Four bosons around a charge 18 in a plasma of screening length 25/9

In atomic units and in the continuum, four bosons around a fixed nucleus have H = Σ (pᵢ²/2 − 18y(rᵢ)) + Σ y(rᵢⱼ), with y = e^(−0.36r)/r and six pairs. Bound the lowest energy E.

Final and intermediate bounds are rounded outwards (lower ones down, upper ones up). Gaps come from the printed bounds.

1. Hulthén's potential. The s levels of Hulthén's −18δ/(e^(δr) − 1) are −(18/k − kδ/2)₊²/2, for k = 1, 2, …. The same formula with k > ℓ bounds the others, as lowering the centrifugal 1/r² to δ²/(4 sinh²(δr/2)) keeps it solvable. With δ = 0.36 that potential lies below −18y, so without repulsion E ≥ −4·17.82²/2 ≥ −635.2.
δ = 0.72 fits better: with x = 0.36r, y exceeds δ/(e^(δr) − 1) by 0.36e^(−x)(1/x − 1/sinh x) ≤ 0.36x·e^(−x)/6 < 0.36/16. That costs at most 0.41 a particle, and E ≥ −4·(17.64²/2 + 0.41) ≥ −624.0.

2. Bazley's projection. That potential's ground state is (e^(−17.64r) − e^(−18.36r))/r, at −155.5848, and everything else lies at least 121.3056 higher. In it
⟨e^(0.36r)⟩ = (1/34.92 − 2/35.64 + 1/36.36)/(1/35.28 − 2/36 + 1/36.72) ≤ 1.031,
⟨r·e^(0.36r)⟩ = (1/34.92² − 2/35.64² + 1/36.36²)/(1/35.28 − 2/36 + 1/36.72) ≤ 0.08678.
As 1/y(r₁₂) ≤ (r₁ + r₂)e^(0.36(r₁ + r₂)), Cauchy–Schwarz makes y(r₁₂) at least 1/(2·1.031·0.08678) ≥ 5.588 times the projector on two such orbitals. With n particles in the orbital, the extra energy is at least 6·5.588 (n = 4), 3·5.588 + 121.3056 (n = 3), 5.588 + 2·121.3056 (n = 2), 3·121.3056 (n = 1) or 4·121.3056 (n = 0). So E ≥ −624.0 + 6·5.588 ≥ −590.5.

3. Trial states. In e^(−18r), ⟨y(r)⟩ = 4·18³/36.36² ≥ 17.6453. The distance u = r₁₂ has the density (2916u² + 104976u³ + 1259712u⁴)e^(−36u), so ⟨y(r₁₂)⟩ = 18³/(2·36.36²) + 2·18⁴/36.36³ + 4·18⁵/36.36⁴ ≤ 10.898. Hence E ≤ 4·(18²/2 − 18·17.6453) + 6·10.898 ≤ −557.0.
In e^(−17r), ⟨y(r)⟩ = 4·17³/34.36² ≥ 16.6456 and ⟨y(r₁₂)⟩ = 17³/(2·34.36²) + 2·17⁴/34.36³ + 4·17⁵/34.36⁴ ≤ 10.274. Hence E ≤ 4·(17²/2 − 18·16.6456) + 6·10.274 ≤ −558.8.

Result: −590.5 ≤ E ≤ −558.8. Relative to the trial state's total binding, 558.8, the gaps are 13.7% (δ = 0.36), 11.7% (δ = 0.72) and 5.7% (Bazley). With one particle fewer the energy is at least −3·(155.5848 + 0.41) + 3·5.588 ≥ −451.3, so the last one is bound by at least 107.5.

Second case. Four bosons around a fixed nucleus have H = Σ (pᵢ²/2 − 18y(rᵢ)) + Σ y(rᵢⱼ), with y = e^(−0.9r)/r and six pairs.

1. Hulthén's potential. With δ = 0.9 that potential lies below −18y, so without repulsion E ≥ −4·17.55²/2 ≥ −616.1.
δ = 1.8 fits better: with x = 0.9r, y exceeds δ/(e^(δr) − 1) by 0.9e^(−x)(1/x − 1/sinh x) ≤ 0.9x·e^(−x)/6 < 0.9/16. That costs at most 1.02 a particle, and E ≥ −4·(17.1²/2 + 1.02) = −588.9.

2. Bazley's projection. That potential's ground state is (e^(−17.1r) − e^(−18.9r))/r, at −146.205, and everything else lies at least 120.285 higher. In it
⟨e^(0.9r)⟩ = (1/33.3 − 2/35.1 + 1/36.9)/(1/34.2 − 2/36 + 1/37.8) ≤ 1.080,
⟨r·e^(0.9r)⟩ = (1/33.3² − 2/35.1² + 1/36.9²)/(1/34.2 − 2/36 + 1/37.8) ≤ 0.09239.
As 1/y(r₁₂) ≤ (r₁ + r₂)e^(0.9(r₁ + r₂)), Cauchy–Schwarz makes y(r₁₂) at least 1/(2·1.080·0.09239) ≥ 5.010 times the projector on two such orbitals. With n particles in the orbital, the extra energy is at least 6·5.010 (n = 4), 3·5.010 + 120.285 (n = 3), 5.010 + 2·120.285 (n = 2), 3·120.285 (n = 1) or 4·120.285 (n = 0). So E ≥ −588.9 + 6·5.010 ≥ −558.9.

3. Trial states. In e^(−18r), ⟨y(r)⟩ = 4·18³/36.9² ≥ 17.1326. The distance u = r₁₂ has the density (2916u² + 104976u³ + 1259712u⁴)e^(−36u), so ⟨y(r₁₂)⟩ = 18³/(2·36.9²) + 2·18⁴/36.9³ + 4·18⁵/36.9⁴ ≤ 10.398. Hence E ≤ 4·(18²/2 − 18·17.1326) + 6·10.398 ≤ −523.1.
In e^(−17r), ⟨y(r)⟩ = 4·17³/34.9² ≥ 16.1345 and ⟨y(r₁₂)⟩ = 17³/(2·34.9²) + 2·17⁴/34.9³ + 4·17⁵/34.9⁴ ≤ 9.7747. Hence E ≤ 4·(17²/2 − 18·16.1345) + 6·9.7747 ≤ −525.0.

Result: −558.9 ≤ E ≤ −525.0. Relative to the trial state's total binding, 525.0, the gaps are 17.4% (δ = 0.9), 12.2% (δ = 1.8) and 6.5% (Bazley). With one particle fewer the energy is at least −3·(146.205 + 1.02) + 3·5.010 ≥ −426.7, so the last one is bound by at least 98.3.

Third case. Four bosons around a fixed nucleus have H = Σ (pᵢ²/2 − 18y(rᵢ)) + Σ y(rᵢⱼ), with y = e^(−1.8r)/r and six pairs.

1. Hulthén's potential. With δ = 1.8 that potential lies below −18y, so without repulsion E ≥ −4·17.1²/2 ≥ −584.9.
δ = 3.6 fits better: with x = 1.8r, y exceeds δ/(e^(δr) − 1) by 1.8e^(−x)(1/x − 1/sinh x) ≤ 1.8x·e^(−x)/6 < 1.8/16. That costs at most 2.03 a particle, and E ≥ −4·(16.2²/2 + 2.03) = −533.

2. Bazley's projection. That potential's ground state is (e^(−16.2r) − e^(−19.8r))/r, at −131.22, and everything else lies at least 116.64 higher. In it
⟨e^(1.8r)⟩ = (1/30.6 − 2/34.2 + 1/37.8)/(1/32.4 − 2/36 + 1/39.6) ≤ 1.168,
⟨r·e^(1.8r)⟩ = (1/30.6² − 2/34.2² + 1/37.8²)/(1/32.4 − 2/36 + 1/39.6) ≤ 0.1032.
As 1/y(r₁₂) ≤ (r₁ + r₂)e^(1.8(r₁ + r₂)), Cauchy–Schwarz makes y(r₁₂) at least 1/(2·1.168·0.1032) ≥ 4.148 times the projector on two such orbitals. With n particles in the orbital, the extra energy is at least 6·4.148 (n = 4), 3·4.148 + 116.64 (n = 3), 4.148 + 2·116.64 (n = 2), 3·116.64 (n = 1) or 4·116.64 (n = 0). So E ≥ −533 + 6·4.148 ≥ −508.2.

3. Trial states. In e^(−18r), ⟨y(r)⟩ = 4·18³/37.8² ≥ 16.3265. The distance u = r₁₂ has the density (2916u² + 104976u³ + 1259712u⁴)e^(−36u), so ⟨y(r₁₂)⟩ = 18³/(2·37.8²) + 2·18⁴/37.8³ + 4·18⁵/37.8⁴ ≤ 9.6303. Hence E ≤ 4·(18²/2 − 18·16.3265) + 6·9.6303 ≤ −469.7.
In e^(−17r), ⟨y(r)⟩ = 4·17³/35.8² ≥ 15.3334 and ⟨y(r₁₂)⟩ = 17³/(2·35.8²) + 2·17⁴/35.8³ + 4·17⁵/35.8⁴ ≤ 9.0149. Hence E ≤ 4·(17²/2 − 18·15.3334) + 6·9.0149 ≤ −471.9.

Result: −508.2 ≤ E ≤ −471.9. Relative to the trial state's total binding, 471.9, the gaps are 23.9% (δ = 1.8), 12.9% (δ = 3.6) and 7.7% (Bazley). With one particle fewer the energy is at least −3·(131.22 + 2.03) + 3·4.148 ≥ −387.4, so the last one is bound by at least 84.5.